Second-order bounds on the electric field gradient at O3 in isocyanic acid

Isocyanic acid, CHNO, has the SMILES N=C=O, whose order numbers its heavy atoms. It is held planar, with these (y, z) in Å: N1 (−0.25, −0.73), C2 (−0.11, 0.48), O3 (−0.14, 1.65), H on N1 (0.51, −1.40). Ĥ is the Coulomb Hamiltonian of 8 electrons (14 more are frozen) in 8 orbitals: 1a″² 8a′² 9a′² 2a″² of Hartree–Fock (RHF) in cc-pVDZ, and the span of their 4 most occupied MP2 natural virtuals. Its rounded integrals define a finite-basis problem, not the continuum one. Energies are in Eh, with totals counted from E(RHF) = −167.777 Eh. The Fock levels are 1a″ −0.649 (49% on O3), 8a′ −0.638 (45% on O3), 9a′ −0.478 (64% on N1), 2a″ −0.445 (62% on N1), 10a′ 0.331 (60% on C2), 3a″ 0.356 (57% on C2), 11a′ 1.125 and 4a″ 1.244. Percentages are uncertified weights of orbitals on atoms and, below, of vectors in excitations i → a of the RHF determinant (only the largest are listed).

ψ is the lowest of 900 ¹A′ states (in Cs), and A is the electric field gradient at O3, Σq(3x² − r²)/r⁵ over all other charges q, about that nucleus (in a.u.). Operators are projected on these states. Enclose ⟨A⟩ in ψ with a width quadratic in the error of the trial states φ: configuration interaction truncated by excitation rank. A sharp floor under the second level may be used. Bounds are rounded outwards. Widths are taken from the printed bounds; other table entries, intermediate steps and diagnostics use unrounded values.

As exceptions, shares of the width and ratios quoted in the text come from the printed numbers. The bound s on the sine of φ's angle to ψ is rounded up.

The one-electron matrix of A has the rounded eigenvalues −7.36, −0.13, 0.01 (×2), 0.02, 0.08, 0.09, 3.31, and the nuclei and frozen electrons add 2.22. Filling the unrounded ones from either end with 4 pairs gives A₋ = −12.8 ≤ A ≤ A₊ = 9.3. The second ¹A′ level (47% 9a′ → 10a′), rounded down, is β = 0.298. A verified Cholesky factorization of Ĥ − β plus a rank-one term proves that only ψ lies below it (this step needs the whole matrix, and is not timed below). Let E and a be the means in φ, r = (Ĥ − E)φ, σ = ‖r‖ and f = (A − a)φ. By Temple and Eckart, the sine of φ's angle to ψ is at most s = σ/√(σ² + (β − E)²).

For x ⊥ φ, subtracting [Ĥ, |x⟩⟨φ| − |φ⟩⟨x|] from A leaves ⟨A⟩ unchanged since ψ is an eigenstate (the hypervirial theorem). In φ, the mean becomes a′ = a − 2⟨r, x⟩ and the spread ρ = ‖f − Kx‖, where K is Ĥ − E projected off φ. Splitting ψ along and across φ then puts ⟨A⟩ between a′ ∓ 2sρ + s²(A∓ − a′ ∓ 2σ‖x‖), and solving Kx ≈ f removes the term linear in s.

CISDTQ5 has E = −0.1126 and σ = 0.01380, so s = 0.01380/√(0.01380² + 0.4106²) ≈ 0.0336. It has a = −0.7159, ‖f‖ = 5.422 and ⟨r, f⟩ = 1.25×10⁻⁵. On f, K has mean 1.0552 and root mean square 1.1696, so the best multiple is x = (1.0552/1.1696²) f = 0.771 f, with ρ = 5.422×√(1 − (1.0552/1.1696)²) ≈ 2.34. With x minimizing ρ among m vectors f, Kf, …:
m | ms | ρ | ‖x‖ | a′ | 2sρ | lower | upper
0 | – | 5.42 | 0 | −0.7159 | 0.364 | −1.10 | −0.34
1 | 5 | 2.34 | 4.18 | −0.7159 | 0.157 | −0.89 | −0.54
2 | 12 | 1.40 | 5.90 | −0.7160 | 0.0941 | −0.83 | −0.61
4 | 21 | 0.491 | 7.44 | −0.7161 | 0.0330 | −0.763 | −0.671
8 | 28 | 0.0906 | 7.80 | −0.7159 | 0.00609 | −0.736 | −0.698
16 | 37 | 0.000822 | 7.83 | −0.7159 | 5.52×10⁻⁵ | −0.730 | −0.704

At m = 16 the bounds are −0.7159 − 5.52×10⁻⁵ − 0.00113×(12.08 + 0.22) and −0.7159 + 5.52×10⁻⁵ + 0.00113×(10.02 + 0.22). The two terms in ρ are then 0.42% of the width, against 96% at m = 0. The last x is 27% 2a″ → 3a″, 20% 1a″ → 3a″ and 20% 9a′ → 10a′, and its largest contributions to a′ − a are 1.1×10⁻⁵ (1a″² 8a′² 9a′² → 10a′² 3a″² 11a′²), −1.1×10⁻⁵ (1a″² 8a′² 2a″² → 10a′² 3a″² 4a″²) and −8.6×10⁻⁶ (1a″² 8a′ 9a′ 2a″² → 10a′ 3a″² 11a′ 4a″²).

Diagonalization gives −0.71592, from which these errors are counted. Each row uses the first m within 15% of its best width (before clipping to A's range), and the last column divides its width by 0.0349, the distance from RHF's −0.7508 to the uncertified true −0.7159 (A₋ or A₊ marks a bound no better than that):
φ | dimension | σ | s | error of a | of the last a′ | width at m = 0 | m used | lower | upper | relative width
RHF | 1 | 0.452 | 0.836 | −0.035 | 0.049 | 22 | 1 | A₋ | A₊ | 630
CISD | 81 | 0.143 | 0.334 | 0.0012 | 0.00059 | 9.8 | 8 | −2.4 | 0.8 | 92
CISDT | 289 | 0.112 | 0.266 | −0.00015 | 0.00065 | 7.4 | 8 | −1.8 | 0.2 | 57
CISDTQ | 611 | 0.0190 | 0.0464 | −3.8×10⁻⁵ | 1.5×10⁻⁵ | 1.2 | 16 | −0.743 | −0.693 | 1.4
CISDTQ5 | 819 | 0.0138 | 0.0336 | 1.9×10⁻⁵ | 7.4×10⁻⁶ | 0.76 | 16 | −0.730 | −0.704 | 0.74
CISDTQ56 | 891 | 0.00122 | 0.00297 | −1.4×10⁻⁶ | 7.0×10⁻⁸ | 0.066 | 16 | −0.71604 | −0.71582 | 0.0063

From CISD to CISDTQ56, s falls 110-fold, the plain width 150-fold and the corrected one 15000-fold. The RHF value, −0.750779, is first excluded by CISDTQ, and CISDTQ56 proves that correlation in this space raises ⟨A⟩ by 0.03473 to 0.03496 a.u. ⟨A⟩ is negative, as CISDTQ is the first to prove. Of the uncertified shift, 0.0349, changes of occupation (chiefly 8a′ −0.027, 9a′ −0.042, 2a″ −0.046, 10a′ +0.059 and 3a″ +0.060) supply 0.0014. The other 0.0335 is off-diagonal, A_pq times the density matrix, with its largest terms from 1a″–3a″ (2×1.57×0.0306 ≈ 0.096), 2a″–4a″ (2×1.82×(−0.0205) ≈ −0.075) and 8a′–10a′ (2×0.825×(−0.0336) ≈ −0.055).

Changing C2–O3 from 1.17 Å (moving its two sides rigidly), with new orbitals, CISDTQ56 gives:
C2–O3 | RHF | range | s | m | ρ | a′ | lower | upper
1.00 Å | −0.239 | [−10.1, 9.3] | 0.0018 | 16 | 0.00036 | −0.123172 | −0.123205 | −0.123141
1.40 Å | −1.61 | [−14.1, 8.9] | 0.0041 | 16 | 0.0011 | −1.60293 | −1.60315 | −1.60274
1.60 Å | −2.382 | [−15.3, 9.6] | 0.0063 | 16 | 0.0015 | −2.3477 | −2.3483 | −2.3471
1.90 Å | −3.159 | [−16.3, 9.3] | 0.012 | 16 | 0.0092 | −3.0235 | −3.0254 | −3.0217

So ⟨A⟩ falls at each step from 1.00 Å to 1.90 Å.